Consistent marginals for the spin-½ Ising–Heisenberg two-leg ladder

Each cell n ∈ ℤ has spins aₙ and bₙ of length ½ (ħ = 1), and

H = Σₙ [aᶻₙaᶻₙ₊₁ + bᶻₙbᶻₙ₊₁ + 0.5 aₙ·bₙ].

Bound the ground-state energy per cell, e, by requiring a cluster's density matrix to look translation invariant.

Gaps and percentages come from the printed, rounded numbers.

On the consecutive sites a₁, b₁, a₂, b₂, a₃, b₃ (written a₁…b₃), sharing each term equally among its copies gives

K = (1/2) (aᶻ₁aᶻ₂ + aᶻ₂aᶻ₃ + bᶻ₁bᶻ₂ + bᶻ₂bᶻ₃) + (1/6) (a₁·b₁ + a₂·b₂ + a₃·b₃),

whose translates add up to H. The sectors of K begin at −0.6679503 for total Sᶻ = 0 (20 states), −0.375 for ±1 (15), −1/24 ≈ −0.042 for ±2 (6) and 0.625 for ±3 (1). So e ≥ −0.66796 (bounds are verified and rounded outwards). Averaged over translations, the true state has the same reduced density matrix (marginal) on a₁…b₂ and a₂…b₃, and minimizing ⟨K⟩ under that condition raises the bound to −0.66368. To see what matters, each row below requires one more operator to have the same mean on all its copies in the cluster. Each was picked for its gain and simplicity, from up to 13 tried at that step.

operator | copies' means in the previous optimal density matrix | e ≥ | part of the full gain so far
aₙ·bₙ | −0.455, −0.390, −0.455 | −0.66368 | 100%

The multipliers of these conditions add terms that cancel between translates. Rounded, they give the certificate

K′ = 0.5 aᶻ₁aᶻ₂ + 0.5 aᶻ₂aᶻ₃ + 0.5 bᶻ₁bᶻ₂ + 0.5 bᶻ₂bᶻ₃ + 0.1 a₁·b₁ + 0.3 a₂·b₂ + 0.1 a₃·b₃.

The sectors of K′ begin at −0.66372 for total Sᶻ = 0, −0.395 for ±1, −0.175 for ±2 and 0.625 for ±3. So e ≥ −0.66372. The last row's −0.66368 uses the multipliers before rounding, in a separate certificate.

On a₁…a₄, equal shares give −0.66265, and equal marginals on a₁…a₃ and a₂…a₄ give −0.65895.

operator | copies' means in the previous optimal density matrix | e ≥ | part of the full gain so far
aₙ·bₙ | −0.45, −0.37, −0.40 | −0.66025 | 65%
aᶻₙaᶻₙ₊₁ | −0.230, −0.229, −0.238 | −0.65895 | 100%

Rounded, the multipliers of these conditions give

K″ = 0.4 aᶻ₁aᶻ₂ + 0.5 aᶻ₂aᶻ₃ + 0.1 aᶻ₃aᶻ₄ + 0.5 bᶻ₁bᶻ₂ + 0.5 bᶻ₂bᶻ₃ + 0.1 a₁·b₁ + 0.25 a₂·b₂ + 0.15 a₃·b₃.

The sectors of K″ begin at −0.659053 for total Sᶻ = ±½, −0.420 for ±3/2, −0.102 for ±5/2 and 0.625 for ±7/2. So e ≥ −0.65906. The last row's −0.65895 uses the multipliers before rounding, in a separate certificate.

Matrix-product states of bond dimension χ give e ≤ −0.65676 (χ = 2) and −0.65677 (χ = 4 to 32). The best product state found has −0.62500, so the correlation energy is about 0.03177. The table's three lower bounds impose no condition, equal means for the terms of H, and equal marginals. The gap from the third to −0.65677 is given relative to the correlation energy.

best cluster tried of each length | states | no condition | terms of H | marginals | gap | time
a₁…b₂ | 16 | −0.685 | −0.685 | −0.685 | 89% | 0.4 s
a₁…a₃ | 32 | −0.6646 | −0.66368 | −0.66368 | 22% | 0.06 s
a₁…b₃ | 64 | −0.66796 | −0.66368 | −0.66368 | 22% | 0.07 s
a₁…a₄ | 128 | −0.66265 | −0.65895 | −0.65895 | 6.9% | 0.1 s
a₁…b₄ | 256 | −0.6634 | −0.65895 | −0.65895 | 6.9% | 0.3 s
a₁…a₅ | 512 | −0.6617 | −0.65756 | −0.65754 | 2.4% | 2 s

Hence −0.65754 ≤ e ≤ −0.65677. The lower bound comes from the marginals on a₁…a₅, by a separate certificate that is not printed. On a₁…a₅, operators outside H close 3% of the gap left at −0.65756.

uncertified mean | optimum on 6 spins | on 9 | trial state
aᶻₙaᶻₙ₊₁ | −0.228 | −0.232 | −0.234
bᶻₙbᶻₙ₊₁ | −0.228 | −0.232 | −0.234
aₙ·bₙ | −0.417 | −0.387 | −0.379

The optimum has entropy under 0.01 bits on a₁…b₃ but 0.92 on a₁…b₂, a drop that no translation-invariant state can have. On a₁…a₅ the drop is 0.12 bits.

With coefficient g on O = aₙ·bₙ, equal marginals within a₁…b₄ and freshly optimized trial states with χ ≤ 16 give:

g | e ≥ | e ≤ | product state | gap | ⟨O⟩ at the optimum | in the trial state
0.25 | −0.57050 | −0.57034 | −0.56250 | 2.0% | −0.315 | −0.313
0.5 | −0.65895 | −0.65677 | −0.62500 | 6.9% | −0.395 | −0.379
0.75 | −0.7696 | −0.7607 | −0.6875 | 12% | −0.490 | −0.455
1 | −0.904 | −0.886 | −0.750 | 13% | −0.577 | −0.568
1.5 | −1.2201 | −1.2109 | −0.8750 | 2.7% | −0.675 | −0.689